Quantum Max Cut on a bipartite graph with 14 vertices and 28 edges

On 14 qubits, hᵢⱼ = (1 − SWAPᵢⱼ)/2 projects on a singlet. Bound the top eigenvalue λ of Σ hᵢⱼ over the 28 edges 1–2, 1–6, 1–10, 2–3, 2–9, 3–4, 3–6, 3–10, 4–5, 4–11, 5–6, 5–10, 6–7, 6–9, 6–11, 6–13, 6–14, 7–8, 7–10, 8–9, 8–13, 9–10, 10–11, 10–13, 10–14, 11–12, 12–13, 12–14.

Bounds are rounded outwards (lower ones down, upper ones up). Percentages come from the printed bounds, and the share of λ that the cut achieves is rounded down.

Any state's score bounds λ from below. A maximum cut, {1,3,5,7,9,11,13,14} | {2,4,6,8,10,12}, takes every edge, and scores 28/2 as a product state. Singlets on the matching 2–9, 4–5, 6–14, 7–8, 10–13, 11–12 leave 1/4 on the other edges, and score 6 + 22/4 = 11.5.

From above, a star of d edges has Σh ≤ (d+1)/2, so the positive parts of 2⟨h⟩ − 1 form a fractional matching. Its dual, yᵢ + yⱼ ≥ 1 with y = 1 on {2,4,6,8,10,12} (0 elsewhere), gives λ ≤ (28 + 6)/2 = 17.

Squares of Hermitian operators are nonnegative, and expand by h² = h and {hᵢⱼ, hᵢₖ} = (hᵢⱼ + hᵢₖ − hⱼₖ)/2. Images are under the 16 symmetries generated by (1 5)(2 4)(7 14)(8 12)(9 11), (6 10) and (3 9)(4 8)(5 7)(11 13).
  (2 − (h₁,₂ + h₂,₃ + h₂,₉))² = 4 − 2(h₁,₂ + h₂,₃ + h₂,₉) − 0.5(h₁,₃ + h₁,₉ + h₃,₉), weight 9, 4 images
  (9 − 2(h₁,₆ + h₃,₆ + h₅,₆ + h₆,₇ + h₆,₉ + h₆,₁₁ + h₆,₁₃ + h₆,₁₄))² ≤ 81 − 18(h₁,₆ + h₃,₆ + h₅,₆ + h₆,₇ + h₆,₉ + h₆,₁₁ + h₆,₁₃ + h₆,₁₄) (non-edges dropped), weight 1, 2 images
The weighted sum is ≥ 0, with constant 4×9×4 + 2×81 = 306. Dropping non-edges, each coefficient of −h should reach 18:
  1–2, 4–5, 7–8, 12–14: 9×2 = 18
  8 edges like 1–6: 18
  8 edges like 2–3: 9×2 = 18
  8 edges like 3–6: 18
So λ ≤ 306/18 = 17.

Diagonalization certifies 16.4812 ≤ λ ≤ 16.4813. Measured from the lower end, the stars are 3.1% off and these squares 3.1%. At level k of a hierarchy, a semidefinite program finds the best sum of squares of degree-k polynomials in Paulis or swaps:
  Pauli level 1 (17 moments): λ ≤ 28.0001, 70% off
  swap level 1 (347 moments, 0.2 s): λ ≤ 16.5515, 0.43% off
  Pauli level 2 (347 moments, 0.4 s): λ ≤ 16.5159, 0.21% off

Uncertified ⟨h⟩ at swap level 1 (in brackets, the top eigenstate), for one edge of each symmetry class: 0.69 (0.69) on 1–2, 0.55 (0.55) on 1–6, 0.63 (0.62) on 2–3, 0.55 (0.55) on 3–6.

Total spin 7 scores 0. For each lower total spin S, the top eigenvalue, and its bound from swap level 1 with ⟨hS²⟩ = S(S+1)⟨h⟩ imposed:
  S = 6, irrep [13,1], dimension 14 − 1 = 13: x/2 ≈ 5.260, where x³ − 18x² + 92x − 140 = 0; bound 5.260
  S = 5, irrep [12,2], dimension 91 − 14 = 77: 9.411; bound 9.431
  S = 4, irrep [11,3], dimension 364 − 91 = 273: 11.853; bound 11.993
  S = 3, irrep [10,4], dimension 1001 − 364 = 637: 13.871; bound 14.105
  S = 2, irrep [9,5], dimension 2002 − 1001 = 1001: 15.418; bound 15.643
  S = 1, irrep [8,6], dimension 3003 − 2002 = 1001: 16.481; bound 16.524
  S = 0, irrep [7,7], dimension 3432 − 3003 = 429: 15.096; bound 15.261
Only S = 1 has a bound reaching λ.

By the printed squares alone, the cut achieves 14/17 ≥ 82.3% of λ.